Handy–Bessis bounds for the potential 0.5/r inside a hard wall at r = 6 (three dimensions, ℓ = 0)

A particle in three dimensions has H = p² + V(r) inside a hard wall at r = 6, with V = 0.5/r and ħ = 2m = 1. Its angular momentum is ℓ = 0. Bound the lowest level of this sector, E₀.

Bounds, including derived ones, are rounded outwards (lower ones down, upper ones up). Widths and widening factors come from the printed numbers.

The reduced radial function u obeys −u″ + Uu = Eu, with U = V, and vanishes at the origin like r. The lowest state has no node, so μₜ = ∫rᵗ Gu dr, with G = r, are the moments of a positive measure. For a test function Gh, (H − E)Gh = GR with
  R = −h″ − 2r⁻¹h′ + (0.5r⁻¹ − E)h.
At E = E₀, ∫GRu dr = −σh(6), where σ = r |u′| at r = 6. Taking h = rᵗ gives
  −Eμₜ + 0.5μₜ₋₁ − t(t + 1)μₜ₋₂ + σ·6ᵗ = 0
With μ₀ = 1, in terms of E and μ₁,
  σ = −0.05 + 0.4E + 0.1Eμ₁
  μ₋₁ = 0.1 + 1.2E − 0.2Eμ₁

Their Hankel matrix must be positive, also when weighted by 6r⁻¹ − 1. Where that fails, some h has R > 0 and is not negative at a wall, which the integral above forbids at E₀. At E = 0.44,
  h = r⁴ − 150r² + 400r + 1710
  h′ = 4r³ − 300r + 400
  h″ = 12r² − 300
  R = −0.44r⁴ + 0.5r³ + 46r² − 251r + 347.6 + 55r⁻¹
R is positive for 0 < r < 6, with minimum 2.7 at r ≈ 3.29. As h > 0 too, the local energy E + R/h exceeds E, and E₀ > 0.44 (Barta).
At E = 0.478,
  h = −r⁴ + 136r² − 450r − 897
  h′ = −4r³ + 272r − 450
  h″ = −12r² + 272
  R = 0.478r⁴ − 0.5r³ − 45.008r² + 283.1r − 612.234 + 451.5r⁻¹
R is positive for 0 < r < 6, with minimum 1.1 at r ≈ 4.52. Here h(6) = 3, and h changes sign just inside the wall. Kept only where h < 0, so that hR < 0, the test function is a trial state of energy below E, so E₀ < 0.478.
The table has the best bounds found as more moments are used, each with an exactly checked h. Diagonalization guides the search for E. The interval's width is relative to the first excitation energy in this sector, E₁ − E₀ ≈ 0.883.

moments up to | matrix size | E₀ | width | seconds
r² | 2 | ≥ 0.38 | — | 0.02
r⁴ | 3 | [0.449, 0.474] | 0.028 | 0.03
r⁶ | 4 | [0.46540, 0.46610] | 7.9×10⁻⁴ | 0.04
r⁸ | 5 | [0.465630, 0.4656411] | 1.3×10⁻⁵ | 0.05
r¹⁰ | 6 | [0.465637126, 0.46563724] | 1.3×10⁻⁷ | 0.06

With moments up to r⁴: leaving out the matrix weighted by 6r⁻¹ − 1 widens the interval to [0.423, 0.482], by a factor of 2.4.

Let E* be the lowest level for ℓ = 1. With test functions r² h, and now μₜ = ∫rᵗ r² u dr and σ = r² |u′| at r = 6,
  R = −h″ − 4r⁻¹h′ + (0.5r⁻¹ − E)h
  −Eμₜ + 0.5μₜ₋₁ − t(t + 3)μₜ₋₂ + σ·6ᵗ = 0
  σ = (−1 + 16E + 2Eμ₁)/28
  μ₋₁ = (1 + 12E − 2Eμ₁)/14
At E = 0.68,
  h = −r⁴ + 1000r³ − 11000r² + 4000r + 157500
  h′ = −4r³ + 3000r² − 22000r + 4000
  h″ = −12r² + 6000r − 22000
  R = 0.68r⁴ − 680.5r³ + 8008r² − 26220r + 4900 + 62750r⁻¹
R is positive for 0 < r < 6, with minimum 79 at r ≈ 3.54. Also h > 0, so E* > 0.68.
At E = 0.725,
  h = r⁴ − 40r³ + 376r² − 770r − 1571
  h′ = 4r³ − 120r² + 752r − 770
  h″ = 12r² − 240r + 752
  R = −0.725r⁴ + 29.5r³ − 320.6r² + 1466.25r − 3006.025 + 2294.5r⁻¹
R is positive for 0 < r < 6, with minimum 0.41 at r ≈ 4.64. Here h(6) = 1, and h changes sign just inside the wall, so E* < 0.725.
Moments up to r¹⁰ put E* in [0.71268547, 0.71268571], and E* − E₀ in [0.247048230, 0.247048584].